Onsager's lower bound for Cm⁹⁺

The curium ion Cm⁹⁺ has 87 electrons and a fixed nucleus, with H = Σᵢ(−½∇ᵢ² − 96/rᵢ) + W (continuum, nonrelativistic, atomic units), where W sums 1/rᵢⱼ over 3741 pairs. Bound its lowest energy E by replacing W with a one-electron potential.

Bounds are rounded outwards (lower ones down, upper ones up). Gaps and percentages come from the printed numbers.

The Hartree–Fock determinant [Xe] 4f¹⁴ 5d¹⁰ 5f⁷ 6s² ⁸S° gives E ≤ −28373. Its repulsion, 10196, is a spherical Hartree energy of 10655 less X = 459 for exchange and self-interaction. Dropping W leaves hydrogenic shells with 2, 8, 18, 32 and 27 electrons, so E ≥ −96²(2/2 + 8/8 + 18/18 + 32/32 + 27/50) ≥ −41841.

Smear each electron into a unit cloud ∝ exp(−|x − xᵢ|²/s²). By Newton's theorem two clouds repel by at most 1/rᵢⱼ, and the 87 clouds minus any screening charge σ have positive Coulomb energy, a square that we drop. If σ is a sum of Gaussians with charges q and radii a,

W ≥ Σᵢu(rᵢ) − D,  u(r) = Σq erf(r/√(a² + s²))/r − 1/(√(2π)s),  D = ΣΣqq′/√(π(a² + a′²)).

The electrons are now independent, so E is at least the sum of the 87 lowest levels of −½∇² − 96/r + u, less D. One Gaussian, with q = 67.4, a = 0.2 and s = 0.054, makes u = 67.4 erf(r/√0.042916)/r − 1/(0.054√(2π)) and D = 67.4²/(0.2√(2π)) ≤ 9061.50. Sturm counts bound the levels from below, per electron: 1s² −4249.20, 2s² −804.76, 2p⁶ −801.28, 3s² −208.21, 3p⁶ −202.02, 3d¹⁰ −188.78, 4s² −68.55, 4p⁶ −63.85, 4d¹⁰ −53.80, 5s² −38.46, 4f¹⁴ −37.27, 5p⁶ −36.52, 5d¹⁰ −32.65, 5f⁹ −26.64, so E ≥ −20874.22 − 9061.50 ≥ −29936.

Mean radii run from 0.016 to 1.5, so let each electron take, at each r, the allowed s that makes u largest. Each row refits the parameters (the first four rows start from the later ones), and its gap is measured from −28373.

Gaussians in σ | total charge | allowed widths | E ≥ | gap | gap/X | seconds
1 | 67.4 | 0.054 | −29936 | 1563 | 3.41 | 0.5
5 | 86.31 | 0.042 | −29333 | 960 | 2.09 | 0.8
4 | 86.6 | 0.025, 0.088 | −28996 | 623 | 1.36 | 0.7
5 | 86.1 | 0.019, 0.048, 0.13 | −28912 | 539 | 1.17 | 0.9
1 | 66.7 | all | −29656 | 1283 | 2.80 | 0.4
2 | 79.4 | all | −28930 | 557 | 1.21 | 0.5
3 | 85.1 | all | −28836 | 463 | 1.01 | 1
4 | 86.3 | all | −28819 | 446 | 0.972 | 2
5 | 86.5 | all | −28818 | 445 | 0.969 | 3

Of the first row's gap, more Gaussians alone remove 39%, free widths alone 18%, and both 72%.

With the single width 0.042, (q, a) = (0.81, 0.041), (4.8, 0.052), (16.2, 0.1), (37.2, 0.27), (27.3, 0.8) gives D ≤ 10039.03 and, per electron, the lower bounds 1s² −4164.39, 2s² −749.76, 2p⁶ −738.51, 3s² −198.02, 3p⁶ −188.68, 3d¹⁰ −167.53, 4s² −60.14, 4p⁶ −55.36, 4d¹⁰ −45.45, 4f¹⁴ −31.00, 5s² −23.94, 5p⁶ −21.98, 5d¹⁰ −18.29, 6s² −14.69, 6p⁶ −14.05, 5f −13.88, so E ≥ −19293.94 − 10039.03 ≥ −29333.

The last row's (q, a) = (1.6, 0.015), (5.3, 0.041), (14.1, 0.1), (33.8, 0.25), (31.7, 0.7) gives D ≤ 10512.11 (the unrounded sum of self-energies near 68.1, 273, 793, 1823, 573 and cross terms near 219, 252, 244, 81.7, 780, 798, 270, 1997, 713, 1627). At a few radii, with one term for each Gaussian and the smeared electron's self-energy last, adding the terms as rounded:

r | best s | u(r) | screened charge 96 − ru
0.01 | 0.011 | 88 + 138 + 158 + 152 + 51 − 36 = 551 | 90.5
0.03 | 0.017 | 50 + 117 + 152 + 151 + 51 − 23 = 498 | 81.1
0.1 | 0.036 | 16.0 + 52.5 + 115.2 + 143.5 + 50.7 − 11.1 = 366.8 | 59.3
0.3 | 0.083 | 5.3 + 17.7 + 46.9 + 100.6 + 47.8 − 4.8 = 213.5 | 32.0
1 | 0.30 | 1.60 + 5.30 + 14.10 + 33.79 + 29.69 − 1.33 = 83.15 | 12.9
3 | 1.2 | 0.53 + 1.77 + 4.70 + 11.26 + 10.54 − 0.33 = 28.47 | 10.6

Its lowest levels, beside those of the bare nucleus:

subshell | electrons | −96²/2n² | level ≥ | running sum
1s | 2 | −4608 | −4071.95 | −8143.90
2s | 2 | −1152 | −723.03 | −9589.96
2p | 6 | −1152 | −702.89 | −13807.30
3s | 2 | −512 | −190.63 | −14188.56
3p | 6 | −512 | −180.26 | −15270.12
3d | 10 | −512 | −160.37 | −16873.82
4s | 2 | −288 | −53.89 | −16981.60
4p | 6 | −288 | −48.91 | −17275.06
4d | 10 | −288 | −39.43 | −17669.36
4f | 14 | −288 | −26.10 | −18034.76
5s | 2 | −184 | −15.98 | −18066.72
5p | 6 | −184 | −13.93 | −18150.30
5d | 10 | −184 | −10.23 | −18252.60
6s | 2 | −128 | −6.11 | −18264.82
5f | 7 | −184 | −5.75 | −18305.07

So E ≥ −18305.07 − 10512.11 ≥ −28818, and the gap of 445 is 1.6% of the upper bound's size and 4.4% of the repulsion. Deleting each Gaussian in turn, without refitting, costs 76, 384, 1235, 2592 and 685.

Evaluating each step in the determinant splits the gap (uncertified):

source | first row | last row
smearing | 626 | 193
square: clouds about their mean | 360 | 247
square: that mean minus σ | 480 | 1
the rest: orbital relaxation, mesh and rounding | 97 | 4

The hole energy, u minus the potential of σ, stands in for exchange. Per electron:

orbital | ⟨r⟩ | s there | exchange | hole energy | ratio
1s | 0.016 | 0.012 | −33.9 | −51.3 | 1.5
2s | 0.066 | 0.027 | −14.2 | −24.6 | 1.7
2p | 0.055 | 0.024 | −14.2 | −27.3 | 1.9
3s | 0.16 | 0.050 | −7.39 | −13.4 | 1.8
3p | 0.15 | 0.048 | −7.26 | −14.1 | 1.9
3d | 0.13 | 0.043 | −7.12 | −14.9 | 2.1
4s | 0.34 | 0.093 | −4.02 | −7.30 | 1.8
4p | 0.34 | 0.093 | −3.87 | −7.41 | 1.9
4d | 0.34 | 0.093 | −3.60 | −7.44 | 2.1
4f | 0.32 | 0.088 | −3.20 | −7.39 | 2.3
5s | 0.70 | 0.20 | −1.87 | −3.56 | 1.9
5p | 0.73 | 0.21 | −1.71 | −3.44 | 2.0
5d | 0.80 | 0.23 | −1.41 | −3.15 | 2.2
5f | 1.0 | 0.30 | −1.04 | −2.43 | 2.3
6s | 1.5 | 0.51 | −0.506 | −1.46 | 2.9

Summed over the determinant's electrons, hole energies overshoot exchange by 35, 99, 131, 125, 41 and 1.9 in shells n = 1, 2, 3, 4, 5 and 6. The gap is 87 times the 5f orbital's binding energy, 5.11, far too coarse for ionization energies.